Onsager's lower bound for Lr³⁶⁺

The lawrencium ion Lr³⁶⁺ has 67 electrons and a fixed nucleus, with H = Σᵢ(−½∇ᵢ² − 103/rᵢ) + W (continuum, nonrelativistic, atomic units), where W sums 1/rᵢⱼ over 2211 pairs. Bound its lowest energy E by replacing W with a one-electron potential.

Bounds are rounded outwards (lower ones down, upper ones up). Gaps and percentages come from the printed numbers.

The Hartree–Fock determinant [Kr] 4d¹⁰ 4f¹⁴ 5s² 5p⁵ ²P° gives E ≤ −32950. Its repulsion, 9291, is a spherical Hartree energy of 9764 less X = 473 for exchange and self-interaction. Dropping W leaves hydrogenic shells with 2, 8, 18, 32 and 7 electrons, so E ≥ −103²(2/2 + 8/8 + 18/18 + 32/32 + 7/50) ≥ −43922.

Smear each electron into a unit cloud ∝ exp(−|x − xᵢ|²/s²). By Newton's theorem two clouds repel by at most 1/rᵢⱼ, and the 67 clouds minus any screening charge σ have positive Coulomb energy, a square that we drop. If σ is a sum of Gaussians with charges q and radii a,

W ≥ Σᵢu(rᵢ) − D,  u(r) = Σq erf(r/√(a² + s²))/r − 1/(√(2π)s),  D = ΣΣqq′/√(π(a² + a′²)).

The electrons are now independent, so E is at least the sum of the 67 lowest levels of −½∇² − 103/r + u, less D. One Gaussian, with q = 56.6, a = 0.15 and s = 0.042, makes u = 56.6 erf(r/√0.024264)/r − 1/(0.042√(2π)) and D = 56.6²/(0.15√(2π)) ≤ 8520.24. Sturm counts bound the levels from below, per electron: 1s² −4905.58, 2s² −946.58, 2p⁶ −940.81, 3s² −277.06, 3p⁶ −268.15, 3d¹⁰ −248.54, 4s² −120.89, 4p⁶ −115.49, 4d¹⁰ −103.89, 4f¹⁴ −84.03, 5s² −72.66, 5p⁵ −70.13, so E ≥ −25643.61 − 8520.24 ≥ −34164.

Mean radii run from 0.015 to 0.58, so let each electron take, at each r, the allowed s that makes u largest. Each row refits the parameters (the first four rows start from the later ones), and its gap is measured from −32950.

Gaussians in σ | total charge | allowed widths | E ≥ | gap | gap/X | seconds
1 | 56.6 | 0.042 | −34164 | 1214 | 2.57 | 0.7
5 | 67.07 | 0.035 | −33794 | 844 | 1.78 | 0.6
4 | 67 | 0.021, 0.063 | −33538 | 588 | 1.24 | 0.8
5 | 67.01 | 0.016, 0.037, 0.083 | −33473 | 523 | 1.11 | 0.9
1 | 55.3 | all | −33950 | 1000 | 2.11 | 0.4
2 | 64.2 | all | −33452 | 502 | 1.06 | 0.5
3 | 65.5 | all | −33412 | 462 | 0.977 | 1
4 | 66.8 | all | −33408 | 458 | 0.968 | 2
5 | 67 | all | −33406 | 456 | 0.964 | 2

Of the first row's gap, more Gaussians alone remove 30%, free widths alone 18%, and both 62%.

With the single width 0.035, (q, a) = (0.87, 0.035), (4.9, 0.046), (15.4, 0.091), (36.9, 0.24), (9, 0.48) gives D ≤ 9282.95 and, per electron, the lower bounds 1s² −4834.69, 2s² −907.34, 2p⁶ −893.73, 3s² −271.20, 3p⁶ −260.72, 3d¹⁰ −237.19, 4s² −107.50, 4p⁶ −102.08, 4d¹⁰ −90.86, 4f¹⁴ −74.73, 5s² −59.33, 5p⁵ −56.84, so E ≥ −24510.22 − 9282.95 ≥ −33794.

The last row's (q, a) = (1.6, 0.014), (5.4, 0.038), (15.2, 0.095), (35.5, 0.24), (9.3, 0.5) gives D ≤ 9592.27 (the unrounded sum of self-energies near 72.9, 306, 970, 2095, 69.0 and cross terms near 241, 286, 267, 33.6, 905, 890, 113, 2359, 313, 672). At a few radii, with one term for each Gaussian and the smeared electron's self-energy last, adding the terms as rounded:

r | best s | u(r) | screened charge 103 − ru
0.01 | 0.010 | 94 + 152 + 179 + 167 + 21 − 40 = 573 | 97.3
0.02 | 0.013 | 69 + 140 + 176 + 166 + 21 − 31 = 541 | 92.2
0.05 | 0.022 | 31.8 + 96.4 + 161.6 + 163.9 + 20.9 − 18.1 = 456.5 | 80.2
0.1 | 0.034 | 16.0 + 53.7 + 127.5 + 156.3 + 20.7 − 11.7 = 362.5 | 66.8
0.2 | 0.059 | 8.0 + 27.0 + 75.1 + 132.7 + 19.8 − 6.8 = 255.8 | 51.8
0.5 | 0.15 | 3.20 + 10.80 + 30.40 + 70.11 + 15.33 − 2.66 = 127.18 | 39.4
1 | 0.38 | 1.60 + 5.40 + 15.20 + 35.44 + 9.07 − 1.05 = 65.66 | 37.3

Its lowest levels, beside those of the bare nucleus:

subshell | electrons | −103²/2n² | level ≥ | running sum
1s | 2 | −5305 | −4746.86 | −9493.72
2s | 2 | −1326 | −885.12 | −11263.96
2p | 6 | −1326 | −863.10 | −16442.56
3s | 2 | −589 | −265.76 | −16974.08
3p | 6 | −589 | −254.32 | −18500.00
3d | 10 | −589 | −232.43 | −20824.30
4s | 2 | −332 | −102.32 | −21028.94
4p | 6 | −332 | −96.71 | −21609.20
4d | 10 | −332 | −86.06 | −22469.80
4f | 14 | −332 | −71.17 | −23466.18
5s | 2 | −212 | −51.49 | −23569.16
5p | 5 | −212 | −48.88 | −23813.56

So E ≥ −23813.56 − 9592.27 ≥ −33406, and the gap of 456 is 1.4% of the upper bound's size and 4.9% of the repulsion. Deleting each Gaussian in turn, without refitting, costs 70, 366, 1230, 2352 and 71.

Evaluating each step in the determinant splits the gap (uncertified):

source | first row | last row
smearing | 525 | 199
square: clouds about their spherical mean | 332 | 253
square: that mean minus σ | 306 | 1
the rest: orbital relaxation, mesh and rounding | 51 | 3

The hole energy, u minus the potential of σ, stands in for exchange. Per electron:

orbital | ⟨r⟩ | s there | exchange | hole energy | ratio
1s | 0.015 | 0.012 | −36.4 | −55.2 | 1.5
2s | 0.061 | 0.025 | −15.3 | −26.6 | 1.7
2p | 0.051 | 0.022 | −15.3 | −29.5 | 1.9
3s | 0.15 | 0.047 | −8.05 | −14.5 | 1.8
3p | 0.14 | 0.044 | −7.92 | −15.3 | 1.9
3d | 0.12 | 0.039 | −7.78 | −16.2 | 2.1
4s | 0.31 | 0.086 | −4.41 | −8.00 | 1.8
4p | 0.31 | 0.086 | −4.25 | −8.16 | 1.9
4d | 0.30 | 0.083 | −3.96 | −8.27 | 2.1
4f | 0.28 | 0.078 | −3.62 | −8.36 | 2.3
5s | 0.57 | 0.18 | −1.75 | −3.95 | 2.3
5p | 0.58 | 0.19 | −1.57 | −3.92 | 2.5

Summed over the determinant's electrons, hole energies overshoot exchange by 38, 108, 141, 140 and 16 in shells n = 1, 2, 3, 4 and 5. The gap is 9.6 times the 5p orbital's binding energy, 47.4, far too coarse for ionization energies.